Ground-state phase diagram of the hard-core lattice gas on the checkerboard lattice

The infinite checkerboard lattice consists of the integer points (x, y) with x + y odd, with metric R² = x² + y². Only symmetries that also keep the grid of points with x and y both even count. Each site has an occupation n = 0 or 1, and H = Σ V nᵢnⱼ − Σ μ nᵢ, counting each pair once, with couplings labelled by symmetry class. No two particles may form a pair of class 1.

class | R² | example | pairs per site
1 | 2 | (1,0) to (0,1) | 2
2 | 4 | (−1,0) to (1,0) | 1
3 | 8 | (−1,0) to (1,2) | 2
4 | 10 | (3,0) to (0,1) | 4

Bound the ground-state energy per site, E₀, for all real V₂, V₃, V₄ and μ.

With spatial averages θ = ⟨n⟩ and P = ⟨nᵢnⱼ⟩, the energy per site is E = −μθ + V₂P₂ + 2V₃P₃ + 4V₄P₄. An inequality that holds in every state of a small cluster can be averaged over all the cluster's symmetry images. That makes it a linear constraint on these moments in any configuration, periodic or not. Below, a, b, c, … are the values on a cluster's sites, in order, and brackets give the classes of their pairs.

On the triangle a (1,0), b (3,0), c (0,1) [ac excluded; ab in class 2; bc in 4], the integer N = a−b+c has ⟨N⟩ = θ and ⟨N²⟩ = 3θ − 2P₂ − 2P₄, so N(N−1) ≥ 0 gives L₁ = θ − P₂ − P₄ ≥ 0.
On the right triangle a (−2,−1), b (1,0), c (0,1) [bc excluded; ac in 3; ab in 4], (b+c−a)(b+c−a−1) ≥ 0 gives L₂ = θ − P₃ − P₄ ≥ 0.
On a (0,−1), b (1,0), c (3,0), d (0,1) [ab, bd excluded; ad, bc in 2; ac, cd in 4], N = a+b−c+d has ⟨N⟩ = 2θ and ⟨N²⟩ = 4θ − 4P₄, so N(N−1) ≥ 0 gives L₃ = θ − 2P₄ ≥ 0.
On the square a (0,−1), b (−1,0), c (1,0), d (0,1) [ab, ac, bd, cd excluded; ad, bc in 2], N = a+b+c+d has ⟨N⟩ = 4θ and ⟨N²⟩ = 4θ + 4P₂, so (N−1)(N−2) ≥ 0 gives L₄ = 1 − 4θ + 2P₂ ≥ 0.
On a (2,−1), b (−1,0), c (0,1), d (1,2) [bc, cd excluded; ac, bd in 3; ab, ad in 4], N = a+b+c+d has ⟨N⟩ = 4θ and ⟨N²⟩ = 4θ + 4P₃ + 4P₄, so (N−1)(N−2) ≥ 0 gives L₅ = 1 − 4θ + 2P₃ + 2P₄ ≥ 0.
On a (0,−1), b (1,0), c (3,0), d (0,1), e (2,1), f (1,2) [ab, bd, be, ce, df, ef excluded; bc in 2; ae in 3; ac, af, cd in 4], L₆ = ⟨ac(1−d)(1−f) + a(1−c)(1−e)(1−f) + c(1−a)(1−b)(1−d)⟩ = 2θ − P₂ − P₃ − 3P₄ ≥ 0.

These, with the obvious P₂ ≥ 0, P₃ ≥ 0 and P₄ ≥ 0, enclose a polytope with 8 vertices. As E is linear, its least value at a vertex bounds E₀ from below.

vertex | k with Lₖ = 0 | θ | P₂ | P₃ | P₄ | E
I | 1, 2, 4, 5, 6 | 1/2 | 1/2 | 1/2 | 0 | (V₂ + 2V₃ − μ)/2
II | 1, 2, 3, 6 | 0 | 0 | 0 | 0 | 0
III | 1, 5 | 1/4 | 1/4 | 0 | 0 | (V₂ − μ)/4
IV | 2, 4 | 1/4 | 0 | 1/4 | 0 | (2V₃ − μ)/4
V | 4, 5 | 1/4 | 0 | 0 | 0 | −μ/4
VI | 1, 3, 4, 5, 6 | 1/3 | 1/6 | 0 | 1/6 | (V₂ + 4V₄ − 2μ)/6
VII | 2, 3, 4, 6 | 1/4 | 0 | 1/8 | 1/8 | (V₃ + 2V₄ − μ)/4
VIII | 3, 4 | 1/4 | 0 | 0 | 1/8 | (2V₄ − μ)/4

Periodic structures realize these:
I: particles only where x ≡ 1 mod 2 (2-site cell).
II: the empty lattice.
III: particles only where y ≡ 0 mod 4 (4-site cell).
IV: particles only at (1,0), with periods (2,2), (2,−2) (4-site √2×√2 cell).
V: particles only where y ≡ 1 mod 4 (4-site cell).
VI: particles only where y ≡ 0 mod 3 (6-site cell).
VII: particles only where 3x + y ≡ 1 mod 8 (8-site cell).
VIII: particles only at (3,0), (−2,1), (0,1), (3,2), with periods (4,4), (4,−4) (16-site 2√2×2√2 cell).

As all 8 are realized, the bound is always exact. A realized vertex is a ground state wherever no adjacent vertex (in brackets) is lower, for example:
VI: 2V₂ + 6V₃ ≥ 4V₄ + μ (I), 2μ ≥ V₂ + 4V₄ (II), V₂ + μ ≥ 8V₄ (III), μ ≥ 2V₂ + 8V₄ (V), 3V₃ + μ ≥ 2V₂ + 2V₄ (VII), μ ≥ 2V₂ + 2V₄ (VIII).
VII: 2V₂ + 3V₃ ≥ 2V₄ + μ (I), μ ≥ V₃ + 2V₄ (II), V₃ ≥ 2V₄ (IV), 2V₂ + 2V₄ ≥ 3V₃ + μ (VI), V₃ ≤ 0 (VIII).
VIII: μ ≥ 2V₄ (II), V₄ ≤ 0 (V), 2V₂ + 2V₄ ≥ μ (VI), V₃ ≥ 0 (VII).

The last table starts from the box in which each moment has its own range, and admits the Lₖ by cluster size. It counts the region's vertices and those that a structure realizes. The searches whose results were kept took 0.05 s, with candidate clusters and inequalities already listed.

inequalities | vertices | realized | relative volume
none | 16 | 1 | 1600
up to 3 sites | 6 | 1 | 134
up to 4 sites | 9 | 8 | 1.12
up to 6 sites | 8 | 8 | 1.00